Certified bond orders and charges of a 10-site piece of the triangular lattice in the extended Hubbard model

The sites, with one orbital each, lie on a triangular grid:

 1   2       3
       4   5   6   7
     8   9      10

The 13 nearest-neighbour bonds are 1–2, 4–5–6–7, 8–9, 2–4, 3–5, 3–6, 4–8, 4–9, 5–9, 6–10 and 7–10. The Hamiltonian is H = −t Σ hᵢⱼ + U Σ nᵢ↑nᵢ↓ + V Σ (nᵢ − 1)(nⱼ − 1), where hᵢⱼ = Σσ (c†ᵢσ cⱼσ + h.c.) hops along a bond. Here t = 1, U = 1 and V = 0.5 on the bonds, so energies are in units of t.

Consider the lowest state of this finite lattice model with 10 electrons and total spin S = Sᶻ = 0, or the equal mixture if there are several. We bound its expectation values of 12 local operators X, such as h₇,₁₀, n₈, n₉↑n₉↓ and S₇·S₁₀. A bond's order is ⟨hᵢⱼ⟩/2.

Bounds are rounded outwards (lower ones down, upper ones up, after a tiny safety margin that can shift even round values). Ratios and percentages come from the printed numbers.

The one-electron levels are −3.038, −2.187, −1.090, −0.799, 0.491, 0.639, 1, 1.389, 1.556 and 2.039, so 10 free electrons close a shell below a gap of 0.148. Site by site, the frontier orbitals are (0.51, −0.25, 0.32, −0.39, −0.24, 0.09, −0.06, 0.58, 0.10, −0.06) at 0.491 and (0.43, −0.27, −0.38, −0.25, 0.33, −0.09, 0.05, −0.40, 0.51, 0.05) at 0.639. A Lanczos vector of spin 0 over 63,504 determinants shows that the lowest singlet has ⟨H⟩ ≤ −11.7237, against −11.6326 for the best determinant found, a correlation energy of 0.0911. So that singlet's ⟨X⟩ lies between the least and greatest values over all moments that obey its ceiling on ⟨H⟩, make ⟨A†B⟩ a positive semidefinite matrix, and have ⟨A†Z⟩ = 0 for Z = Σnᵢ − 10 and the total Sᶻ and S⁺. They are also invariant under spin rotations and the symmetry (7↔10). A and B run over 1, cᵢσ, nᵢ, nᵢ↑nᵢ↓, cᵢ↑cᵢ↓ and the spins Sᵢ and the families below, together with adjoints, spin-rotated images and i ↔ j.

level | added | moments | ⟨H⟩ ≥ | room under the ceiling | room/correlation energy | seconds for all X
1 | nᵢ↓cᵢ↑ on the 10 sites | 386 | −12.7007 | 0.9770 | 1072% | 2.9
2 | c†ᵢσ cⱼσ′ and cᵢσ cⱼσ′ on the 13 bonds | 994 | −11.9609 | 0.2372 | 260% | 19
3 | Sᶻᵢcⱼ↑ + S⁻ᵢcⱼ↓ on the 13 bonds | 1468 | −11.9003 | 0.1766 | 194% | 44
4 | stationarity conditions, ⟨[H, A†B]⟩ = 0, true of any eigenstate, for A and B of the form cᵢ↑ or nᵢ↓cᵢ↑ | 1601 | −11.8980 | 0.1743 | 191% | 68

Each end of each interval on ⟨X⟩ has its own verified certificate.

X | free electrons | level 1 | level 2 | level 3 | level 4 | symmetry-averaged trial state
h₁₂ | 1.305 | [−0.01, 2.01] | [0.82, 1.92] | [0.905, 1.895] | [0.908, 1.889] | 1.509
h₂₄ | 1.186 | [−0.36, 1.91] | [0.45, 1.59] | [0.508, 1.526] | [0.540, 1.491] | 1.050
h₃₅ | 1.129 | [−0.52, 1.90] | [0.19, 1.50] | [0.275, 1.428] | [0.405, 1.345] | 0.873
h₄₈ | 0.165 | [−1.05, 1.98] | [−0.41, 1.51] | [−0.349, 1.400] | [−0.154, 1.350] | 0.192
h₇,₁₀ | 1.622 | [−0.20, 2.00] | [0.80, 1.90] | [0.985, 1.873] | [1.035, 1.734] | 1.673
h₇,₁₀ − h₄₈ | 1.457 | [−1.55, 2.80] | [−0.13, 2.12] | [0.103, 2.047] | [0.177, 1.815] | 1.481
n₈ | 1.352 | [0.18, 1.99] | [0.74, 1.81] | [0.816, 1.773] | [0.916, 1.661] | 1.395
n₉ | 0.697 | [0.13, 1.86] | [0.41, 1.36] | [0.449, 1.276] | [0.620, 1.213] | 0.744
n₈↑n₈↓ | 0.457 | [−0.01, 0.99] | [0.04, 0.82] | [0.078, 0.786] | [0.122, 0.709] | 0.458
n₉↑n₉↓ | 0.121 | [−0.01, 0.89] | [0.01, 0.48] | [0.020, 0.419] | [0.047, 0.388] | 0.130
S₄·S₈ | −0.003 | [−0.70, 0.70] | [−0.39, 0.17] | [−0.324, 0.105] | [−0.317, 0.100] | −0.018
S₇·S₁₀ | −0.247 | [−0.71, 0.71] | [−0.48, 0.01] | [−0.447, −0.060] | [−0.347, −0.077] | −0.291

Level 3 proves that ⟨h₇,₁₀⟩ > ⟨h₄₈⟩. No level proves that the interaction lowers ⟨S₇·S₁₀⟩, as in the trial state. Subtracting level 4's intervals of h₇,₁₀ and h₄₈ would give [−0.315, 1.888], 1.34 times as wide as bounding the difference itself. Stationarity narrows the intervals by 1% for h₁₂ up to 30% for S₇·S₁₀.

A worse trial state raises the ceiling. At level 3 the interval for h₄₈ then grows like this:

ceiling raised by | room | interval | width/√room
0 | 0.1766 | [−0.349, 1.400] | 4.2
0.2 | 0.3766 | [−0.625, 1.732] | 3.8
0.5 | 0.6766 | [−0.901, 1.913] | 3.4
3 | 3.1766 | [−1.824, 2.001] | 2.1

From the first row to the third, the width goes as the room to the power 0.35.